Bounds along a uniform stretch of BeHeH⁵⁺ (equilateral triangle)

Two electrons move in the continuum around fixed nuclei: Be, He and H form an equilateral triangle of side R. In atomic units Ĥ = h₁ + h₂ + 1/r₁₂ + 14/R, with h = −∇²/2 − 4/r_Be − 2/r_He − 1/r_H, and the last term of Ĥ is the Coulomb energy among the centres. The point group is Cs, with Be at (0.38, 0, 0)R, He at (−0.57, 0.33, 0)R and H at (−0.38, −0.65, 0)R. Enclose the lowest singlet and triplet at R = 0.6, 1 and 2, and the two-electron levels between those sizes.

Bounds are rounded outwards (lower ones down, upper ones up), with a²L rounded down and the tangents' coefficients up. Gaps come from the printed numbers.

Certified lower bounds on the lowest few levels of h are:

R | 1a′ | 2a′ | 3a′ | 1a″
0.6 | −13.236 | −6.937 | −5.584 | −5.131
1 | −11.083 | −6.449 | −4.903 | −4.444
2 | −9.508 | −4.674 | −3.698 | −3.441

The electrons' repulsion is positive, so filling those levels gives a lower bound, called bare. Bazley's bound restores part of the repulsion, by the Cauchy–Schwarz inequality 1/r₁₂ ≥ (Q r₁₂ Q)⁻¹ on a set Q of orbital pairs. Correlated Gaussians give the upper bound. If that lies below Bazley's bound ρ on the next level of the same symmetry (or a later one, if several are treated together), their residual, weighted by the inverse kinetic energy, gives a third lower bound (Temple and Lehmann). The lowest singlet has no node and so is totally symmetric, while for other spins the lower bounds are taken over every symmetry and Gaussians are tried in the likeliest. The leading configurations' weights are uncertified. These first tables omit the Coulomb energy among the centres, and give in brackets the gap to the upper bound as a share of the trial function's mean electron repulsion W.

R | lowest singlet found | W | bare | Bazley | ρ | best enclosure
0.6 | ¹A′ (1a′)² 98% | 2.247 | −26.472 | −24.246 (6.7%) | −18.483 | [−24.0946123, −24.0945612] (0.0023%)
1 | ¹A′ (1a′)² 97% | 2.115 | −22.166 | −20.067 (9.3%) | −16.303 | [−19.8709126, −19.8708726] (0.0019%)
2 | ¹A′ (1a′)² 98% | 2.184 | −19.016 | −16.905 (11%) | −13.575 | [−16.6685886, −16.6685517] (0.0017%)

R | lowest triplet found | W | bare | Bazley | ρ | best enclosure
0.6 | ³A′ 1a′ 2a′ over 99% | 1.242 | −20.173 | −18.917 (1.7%) | −17.654 | [−18.897192, −18.896356] (0.067%)
1 | ³A′ 1a′ 2a′ over 99% | 0.978 | −17.532 | −16.543 (2.5%) | −15.014 | [−16.518608, −16.518231] (0.039%)
2 | ³A′ 1a′ 2a′ 98% | 0.565 | −14.182 | −13.596 (1.3%) | −12.503 | [−13.588805, −13.588574] (0.041%)

R | triplet − singlet with Bazley's bounds | with the best
0.6 | [5.1775612, 5.349644] | [5.1973692, 5.1982563]
1 | [3.3278726, 3.548769] | [3.3522646, 3.3526816]
2 | [3.0725517, 3.316426] | [3.0797467, 3.0800146]

Scaling lengths by R turns R²Ĥ into a kinetic energy plus R times a fixed potential, so for the total energy R²E is concave. At each size a, adding the centres' unrounded energy gives totals L ≤ E ≤ U. Chords of a²L bound R²E from below, and the trial function, of kinetic energy T, gives the tangent a²T + a(U − T)R from above. U is raised by 0.0001, which covers the rounding of T for R ≥ a/2.

a | singlet [L, U] | T | a²L | tangent | halfway to the next size
0.6 | [−0.7613, −0.7611] | 14.3942 | −0.2741 | 5.1820 − 9.0931R | E(0.8) ∈ [−4.9, −3.2]
1 | [−5.8710, −5.8707] | 13.2384 | −5.8710 | 13.2384 − 19.1091R | E(1.5) ∈ [−9.9, −6.8]
2 | [−9.6686, −9.6684] | 13.6117 | −38.6744 | 54.4468 − 46.5602R | —

a | triplet [L, U] | T | a²L | tangent | halfway to the next size
0.6 | [4.4361, 4.4371] | 14.2087 | 1.5969 | 5.1152 − 5.8629R | E(0.8) ∈ [−0.8, 0.6]
1 | [−2.5187, −2.5181] | 11.9018 | −2.5187 | 11.9018 − 14.4199R | E(1.5) ∈ [−6.5, −4.3]
2 | [−6.5889, −6.5884] | 10.0130 | −26.3556 | 40.0520 − 33.2028R | —